Ground-state conditions on ⟨X⟩ for the mixed-field Ising antiferromagnet on the stacked triangular kagome lattice, J = (1, 1, 1, 1), g = 6, h = 5

Spins 1/2 with Pauli matrices X, Y, Z sit on the infinite stacked triangular kagome lattice (identical layers directly above each other). Its 3D cell has nine sites (A1 to A3, B1 to B6), and B5(0,−1,0) is B5 shifted by (0,−1,0) cells. Each cell's 27 bonds form four symmetry classes:
class 1, J₁ = 1: A1–B1, A1–B3, A1–B5(0,−1,0), A1–B6(0,−1,0), A2–B1, A2–B2, A2–B4, A2–B5, A3–B2, A3–B3, A3–B4(−1,0,0), A3–B6(−1,0,0) (in a layer, making sheets)
class 2, J₂ = 1: B1–B2, B1–B3, B2–B3, B4–B5, B4–B6, B5–B6 (in a layer, making triangles)
class 3, J₃ = 1: A1–A1(0,0,1), A2–A2(0,0,1), A3–A3(0,0,1) (between layers, making chains)
class 4, J₄ = 1: B1–B1(0,0,1), B2–B2(0,0,1), B3–B3(0,0,1), B4–B4(0,0,1), B5–B5(0,0,1), B6–B6(0,0,1) (between layers, making chains)
H = Σ J ZᵢZⱼ − h Σ Xᵢ − g Σ Zᵢ counts each bond once, with g = 6 and h = 5. Bound x(A), the mean of ⟨X⟩ over the A sites, from both sides, for every periodic state that has the least energy per site, e.

Bounds and ranges are rounded outwards (lower ends down, upper ends up). Widths and percentages come from the printed numbers.

Let z₁, z₂, z₃, z₄ be the means of ⟨ZZ⟩ over each class, x(A), x(B) those of ⟨X⟩ over each letter's sites and m(A), m(B) those of ⟨Z⟩ over each letter's sites. Then e = (4/3)z₁ + (2/3)z₂ + (1/3)z₃ + (2/3)z₄ − (5/3)x(A) − (10/3)x(B) − 2m(A) − 4m(B). A ground state is stationary, ⟨[H, O]⟩ = 0 for any local O. It is also stable, ⟨P†[H, P]⟩ ≥ 0, as no local operator P can lower its energy (Bratteli–Kishimoto–Robinson). Both conditions are linear in the state, so they survive averaging over symmetries.

Call A1 site 0 and its neighbours B1, B3, B5(0,−1,0), B6(0,−1,0), A1(0,0,1), A1(0,0,−1) sites 1 to 6. Then
  [H, Z₀]/2i = 5Y₀
  [H, Y₀]/2i = 6X₀ − 5Z₀ − X₀Z₁ − X₀Z₂ − X₀Z₃ − X₀Z₄ − X₀Z₅ − X₀Z₆
For P = aZ₀ + ibY₀, stability reads a²(5x(A)) + 2ab(5) + b²(6m(A) + 5x(A) − 4z₁ − 2z₃) ≥ 0 for all real a and b. In particular a = ±b gives 10x(A) + 6m(A) − 4z₁ − 2z₃ + 10 ≥ 0 and 10x(A) + 6m(A) − 4z₁ − 2z₃ − 10 ≥ 0.
Stationarity of Y₀Z₁, with equivalent strings merged, is
  −x(A) + 6⟨X₀Z₁⟩ + 5⟨Y₀Y₁⟩ − 5z₁ − ⟨X₀Z₁Z₂⟩ − ⟨X₀Z₁Z₃⟩ − ⟨X₀Z₁Z₄⟩ − 2⟨X₀Z₁Z₅⟩ = 0.

Any state bounds e from above. These repeat a unit along the given cell vectors, perhaps with commuting or disjoint gates on top, so that interval arithmetic can evaluate them on the infinite lattice.
optimized unit | repeated by | e ≤
nine unentangled spins | (1,0,0) (0,1,0) (0,0,1) | −6.5805
nine spins with 27 commuting gates exp(−iθSᶻSᶻ), one a bond, in local axes | (1,0,0) (0,1,0) (0,0,1) | −6.6452
one 16-site and one 11-site cluster | (1,0,1) (1,−1,−1) (0,0,3) | −6.6244
one 16-site and one 11-site cluster joined by six 4-site and one 3-site gate | (1,0,0) (0,1,1) (0,0,3) | −6.6415

The matrix ⟨P†Q⟩ over any list of operators is positive semidefinite in every state. A ground state averaged over symmetries keeps its energy, so entries can be equated under translations and 24 point operations, and many vanish or coincide by spin symmetries and time reversal. Optimizing over the remaining entries, or moments, is a semidefinite program, whose dual certificate is verified in interval arithmetic. Lists are centred on A1 and B1, with 1 included, and reach is the sum of an operator's sites' distances from the centre, in bonds. This positivity uses X, Y, Z to reach 2 (69+66); H's own bond strings to reach 2 (8+9); other Pauli strings on bonds to reach 1 (48+48). Stability uses X, Y, Z to reach 1 (21+21); bond strings to reach 1 (54+54). The equations come from those short products O of two listed operators whose commutator needs no new moment. Each row minimizes and maximizes x(A), and also e where no trial energy is assumed.
row | constraints | moments | equations | x(A) | width, of the possible 2 | e | seconds for x(A)
1 | positivity, and e at most the unentangled state's | 770 | 0 | 0.712 to 0.953 | 12% | ≥ −6.6494 | 2
2 | positivity, and e at most the best trial state's | 770 | 0 | 0.826 to 0.886 | 3.0% | ≥ −6.6494 | 2
3 | positivity and stationarity, with no trial state | 770 | 35 | −0.731 to 0.859 | 80% | −6.6494 to 10.0208 | 1
4 | row 3, and stability for P on one site | 770 | 35 | 0.839 to 0.859 | 1.0% | −6.6494 to −6.5769 | 2
5 | row 3, and stability for sums of one-site operators | 770 | 35 | 0.855 to 0.859 | 0.20% | −6.6494 to −6.6432 | 2
6 | row 5, with bond strings in those sums | 1429 | 136 | 0.857 to 0.859 | 0.10% | −6.6494 to −6.6467 | 7
7 | row 6 without stationarity | 1429 | 0 | 0.856 to 0.859 | 0.15% | −6.6494 to −6.6462 | 6
8 | row 6, and e at most the best trial state's | 1429 | 136 | 0.857 to 0.859 | 0.10% | ≥ −6.6494 | 4
9 | row 8 with longer lists | 3155 | 173 | 0.857 to 0.859 | 0.10% | ≥ −6.6490 | 38

Row 9 takes X, Y, Z to reach 3 (159+150); H's own bond strings to reach 4 (42+41); other Pauli strings on bonds to reach 2 (64+72) for positivity. The trial energy alone (row 2) leaves a window of 0.06, stability and stationarity alone (row 6) leave 0.002, and together (row 8) they leave 0.002. With no wavefunction at all, the conditions prove e ≤ −6.6467, which beats every trial state here.

The rows' certificates aren't printed. Row 9 gives the best lower bound on e, and row 6 the best upper one. So −6.6490 ≤ e ≤ −6.6467, which is 0.0662 to 0.0685 below the unentangled state's −6.5805.
The result is 0.857 ≤ x(A) ≤ 0.859, from row 6. The unentangled state has 0.861, which is ruled out, and the best trial state has 0.859. Row 8 also bounds other symmetry-averaged means:
mean | proved range
z₁ | 0.193 to 0.199
z₂ | 0.198 to 0.203
z₃ | 0.187 to 0.196
ZZ on A1–A1(0,0,2) (2 steps apart) | 0.233 to 0.258
ZZ on A1–B1(0,0,1) (2 steps apart) | 0.245 to 0.254
ZZ on A1–B1(0,0,2) (3 steps apart) | 0.221 to 0.257

At other fields, row 6 needs no trial state to give:
h | x(A) | e | width of e's range, relative to its lower end
2 | 0.723 to 0.738 | −4.2357 to −4.2247 | 0.26%
3 | 0.786 to 0.792 | −4.9964 to −4.9899 | 0.13%
4 | 0.827 to 0.831 | −5.8058 to −5.8018 | 0.069%
6 | 0.879 to 0.880 | −7.5183 to −7.5165 | 0.024%
7 | 0.896 to 0.897 | −8.4067 to −8.4054 | 0.015%
9 | 0.921 to 0.922 | −10.2263 to −10.2256 | 0.0068%